A copper complex with 5 nuclei, in a field

An electron spin 1/2 has H = 200 Sᶻ + Σ A S·I (model values, MHz) with 1 × ⁶³Cu (I = 3/2, A = 24) and 4 × ¹⁴N (I = 1, A = 15). Bound the lowest energy E at M = Sᶻ + Σ Iᶻ = −2, 0 and 3.

Bounds are rounded outwards (lower ones down, upper ones up), and the pieces' minima and the coefficients in Hψ/ψ are rounded down. Gains and percentages come from the printed bounds.

A star of bonds has no sign problem, so by Perron–Frobenius each group's total spin K is maximal in the lowest state, K = (3/2, 4). Give each a piece A S·K + βSᶻ − μm, with m = Sᶻ + Kᶻ. These sum to H − μM if Σβ = 200 + μ, and then E ≥ μM + the sum of their minima. Their lower Breit–Rabi levels are −A/4 − μm − ½√(A²(K+½)² + 2Aβm + β²), or AK/2 ± β/2 − μm in the stretched states m = ±(K+½). With μ = 0, β = (113, 87) gives E ≥ −77.584 − 76.655 = −154.239 at every M.

Barta's bound is E ≥ min Hψ/ψ for any ψ > 0, with the off-diagonal elements made negative. View a group as 2K qubits with n up, and take ψ = Π zⁿ. To the diagonal energy, flip-flops add −Σ|A|z(2K − n)/2 with the electron up, and −Σ|A|n/(2z) with it down.

M = −2. The basis state Sᶻ = −1/2, Kᶻ = (3/2, −3) gives E ≤ −(200 + 24×3/2 − 15×3)/2 = −95.5. With μ = −9 the minima are:
  A = 24, β = 71, at m = 0: −6 − ½√(48² + 71²) ≥ −48.852
  A = 15, β = 120, at m = −5/2: −3.75 − 22.5 − ½√(67.5² − 9000 + 120²) ≥ −76.141
So E ≥ −48.852 − 76.141 + 18 = −106.993. With z = (3.51, 1.57), Hψ/ψ is at least:
  electron up, Σn = 3: −168.56 + 54.12n₁ + 19.275n₂, least at (0, 3): −110.735
  electron down, Σn = 4: −52 − 15.419n₁ − 12.278n₂, least at (3, 1): −110.535
So E ≥ −110.735 by Barta. Diagonalizing 8 states certifies [−103.485, −103.484], with ⟨Kᶻ⟩ ≈ (0.72, −2.28).

M = 0. The basis state Sᶻ = −1/2, Kᶻ = (3/2, −1) gives E ≤ −(200 + 24×3/2 − 15×1)/2 = −110.5. With μ = −7.4 the minima are:
  A = 24, β = 56, at m = 1: −6 + 7.4 − ½√(48² + 2688 + 56²) ≥ −43.678
  A = 15, β = 136.6, at m = −1/2: −3.75 − 3.7 − ½√(67.5² − 2049 + 136.6²) ≥ −80.195
So E ≥ −43.678 − 80.195 = −123.873. With z = (3.69, 3.69), Hψ/ψ is at least:
  electron up, Σn = 5: −302.24 + 56.28n₁ + 35.175n₂, least at (0, 5): −126.365
  electron down, Σn = 6: −52 − 15.253n₁ − 9.533n₂, least at (3, 3): −126.358
So E ≥ −126.365 by Barta. Diagonalizing 8 states certifies [−119.471, −119.470], with ⟨Kᶻ⟩ ≈ (1.02, −0.57).

M = 3. The basis state Sᶻ = −1/2, Kᶻ = (3/2, 2) gives E ≤ −(200 + 24×3/2 + 15×2)/2 = −133. With μ = −6 the minima are:
  A = 24, β = 71, at m = 1: −6 + 6 − ½√(48² + 3408 + 71²) ≥ −51.849
  A = 15, β = 123, at m = 3/2: −3.75 + 9 − ½√(67.5² + 5535 + 123²) ≥ −74.155
So E ≥ −51.849 − 74.155 − 18 = −144.004. With z = (7.053, 11.88), Hψ/ψ is at least:
  electron up, Σn = 8: −914.708 + 96.636n₁ + 96.6n₂, least at (0, 8): −141.908
  electron down, Σn = 9: −52 − 13.702n₁ − 8.132n₂, least at (3, 6): −141.898
So E ≥ −141.908 by Barta. Diagonalizing 7 states certifies [−139.4240, −139.4239], with ⟨Kᶻ⟩ ≈ (1.33, 2.14).

Each bound's distance from the upper end of E's enclosure, relative to that end's gain below the basis state. The last two bounds optimize a log ψ that is quadratic in the n's:
M | gain | pieces | Barta | quadratic, lower | quadratic, upper
−2 | 7.984 | 44% | 91% | −103.91 (5.3%) | −103.467 (0.21%)
0 | 8.97 | 49% | 77% | −120.23 (8.5%) | −119.459 (0.12%)
3 | 6.4239 | 71% | 39% | −139.64 (3.4%) | −139.4211 (0.044%)